Bounds on B₃¹³⁺ (isosceles triangle with apex angle 120°, R = 0.6 bohr) carried over from other molecules

Two electrons move in the continuum around fixed nuclei: B(1) and B(3) are each a distance R from B(2), at an angle of 120°, where R = 0.6. In atomic units Ĥ = h₁ + h₂ + 1/r₁₂, with h = −∇²/2 − 5/r_B(1) − 5/r_B(2) − 5/r_B(3). Energies omit the nuclear repulsion, 2·25/0.6 + 25/1.0392 ≈ 107.390. The point group is C2v, with B(1) at (0, 0.52, −0.10), B(2) at (0, 0, 0.20) and B(3) at (0, −0.52, −0.10). How well do certified results for other charges and sizes bound the energy E of its lowest singlet and triplet, with no new integral?

Bounds are rounded outwards (lower ones down, upper ones up), with L/κ and its weighted sum rounded down and the cost of missing charge up. Percentages come from the printed numbers.

Let another molecule have the certified lower bound L, and fit on some of these centres when enlarged κ times. Scaling gives κT − ΣZ/r + 1/r₁₂ ≥ L/κ with its charges Z, where T is the kinetic energy. Averaging over equivalent placings shares those charges out. From a library of solved molecules of comparable charge and size, a linear program picks some, with weights w that use no more repulsion than Ĥ has (Σw ≤ 1), and leave a share t = 1 − Σwκ ≥ 0 of T. If charges totalling z are missing once w is rounded down, they and tT are bounded like a hydrogenic atom, which costs z²/t for singlets and 5z²/(8t) for triplets. Then E is at least Σ wL/κ less that cost. Each row names a molecule, its charges and the centres that it is put on, and κ is the first two centres' distance here over that in the molecule (rounded up if irrational).

singlets of diatomics | L | κ | Z at B(1) | Z at B(2) | L/κ | w
Ne₂¹⁸⁺ (10, 10) on B(1), B(2) | −154.873 | 0.6/0.4 = 1.5 | 5 | 10 | −103.249 | 0.056
C₂¹⁰⁺ (6, 6) on B(1), B(2) | −50.861 | 0.6/0.8 = 0.75 | 3 | 6 | −67.815 | 0.445
O₂¹⁴⁺ (8, 8) on B(1), B(2) | −91.269 | 0.6/0.6 = 1 | 4 | 8 | −91.269 | 0.22
F₂¹⁶⁺ (9, 9) on B(1), B(3) | −102.462 | 1.03923/0.8 ≈ 1.29904 | 9 | 0 | −78.876 | 0.277
weighted sum |  | 0.99758408 | 4.988 | 4.99 | −77.8875 | 0.998

With z = 2·0.012 + 0.01 and t = 0.00241592, E ≥ −77.8875 − 0.4785 = −78.3660.

singlets of up to three centres | L | κ | Z at B(1) | Z at B(2) | L/κ | w
Li₃⁷⁺ (3, 3, 3) on B(1), B(2), B(3) | −23.400 | 0.6/0.8 = 0.75 | 3 | 3 | −31.200 | 1/9
Be₃¹⁰⁺ (4, 4, 4) on B(1), B(2), B(3) | −35.433 | 0.6/0.8 = 0.75 | 4 | 4 | −47.244 | 1/3
C₃¹⁶⁺ (6, 6, 6) on B(1), B(2), B(3) | −84.373 | 0.6/0.5 = 1.2 | 6 | 6 | −70.311 | 5/9
weighted sum |  | 1 | 5 | 5 | −58.2764 | 1

No charge is missing, so E ≥ −58.2764. From above, the library's best singlet trial function for this shape, that of C₃¹⁶⁺ (6, 6, 6) on B(1), B(2), B(3), with κ = 1.2, has T ≤ 32.549, 1/r₁₂ ≤ 2.935 and Σ1/r ≥ 5.192 at B(1)/B(3) and 9.590 at B(2), so E ≤ 32.549/1.2² + (2.935 − 10·5.192 − 5·9.590)/1.2 ≤ −58.175.

triplets of diatomics | L | κ | Z at B(1) | Z at B(2) | L/κ | w
Ne₂¹⁸⁺ (10, 10) on B(1), B(2) | −146.584 | 0.6/0.4 = 1.5 | 5 | 10 | −97.723 | 0.181
Ne₂¹⁸⁺ (10, 10) on B(1), B(3) | −123.845 | 1.03923/0.8 ≈ 1.29904 | 10 | 0 | −95.336 | 0.193
C₂¹⁰⁺ (6, 6) on B(1), B(2) | −49.728 | 0.6/0.8 = 0.75 | 3 | 6 | −66.304 | 0.53
C₂¹⁰⁺ (6, 6) on B(1), B(3) | −44.837 | 1.03923/1.25 ≈ 0.83139 | 6 | 0 | −53.931 | 0.094
weighted sum |  | 0.99786538 | 4.989 | 4.99 | −76.2984 | 0.998

With z = 2·0.011 + 0.01 and t = 0.00213462, E ≥ −76.2984 − 0.2999 = −76.5983.

triplets of up to three centres | L | κ | Z at B(1) | Z at B(2) | L/κ | w
Li₃⁷⁺ (3, 3, 3) on B(1), B(2), B(3) | −21.462 | 0.6/0.8 = 0.75 | 3 | 3 | −28.616 | 1/9
Be₃¹⁰⁺ (4, 4, 4) on B(1), B(2), B(3) | −33.378 | 0.6/0.8 = 0.75 | 4 | 4 | −44.504 | 1/3
C₃¹⁶⁺ (6, 6, 6) on B(1), B(2), B(3) | −78.456 | 0.6/0.5 = 1.2 | 6 | 6 | −65.380 | 5/9
weighted sum |  | 1 | 5 | 5 | −54.3365 | 1

No charge is missing, so E ≥ −54.3365. From above, the library's best triplet trial function for this shape, that of C₃¹⁶⁺ (6, 6, 6) on B(1), B(2), B(3), with κ = 1.2, has T ≤ 38.348, 1/r₁₂ ≤ 1.709 and Σ1/r ≥ 6.342 at B(1)/B(3) and 7.067 at B(2), so E ≤ 38.348/1.2² + (1.709 − 10·6.342 − 5·7.067)/1.2 ≤ −54.241.

Solving this system directly shows the losses. In brackets is each bound's distance from the direct upper bound, relative to the ionization energy (the ion's ground energy, from a separate trial function, less this level's upper bound: −30.367 + 58.187 = 27.820 for ¹A₁, −30.367 + 54.246 = 23.879 for ³B₂):

spin | direct enclosure | direct, without electron repulsion | carried lower bounds | carried upper bound
singlet | [−58.188083, −58.187950] | −60.762 (9.3%) | −78.3660 (73%), −58.2764 (0.32%) | −58.175 (0.047%)
triplet | [−54.246619, −54.246506] | −55.707 (6.1%) | −76.5983 (94%), −54.3365 (0.38%) | −54.241 (0.023%)

The carried bounds alone put the triplet at least 3.8385 above the singlet.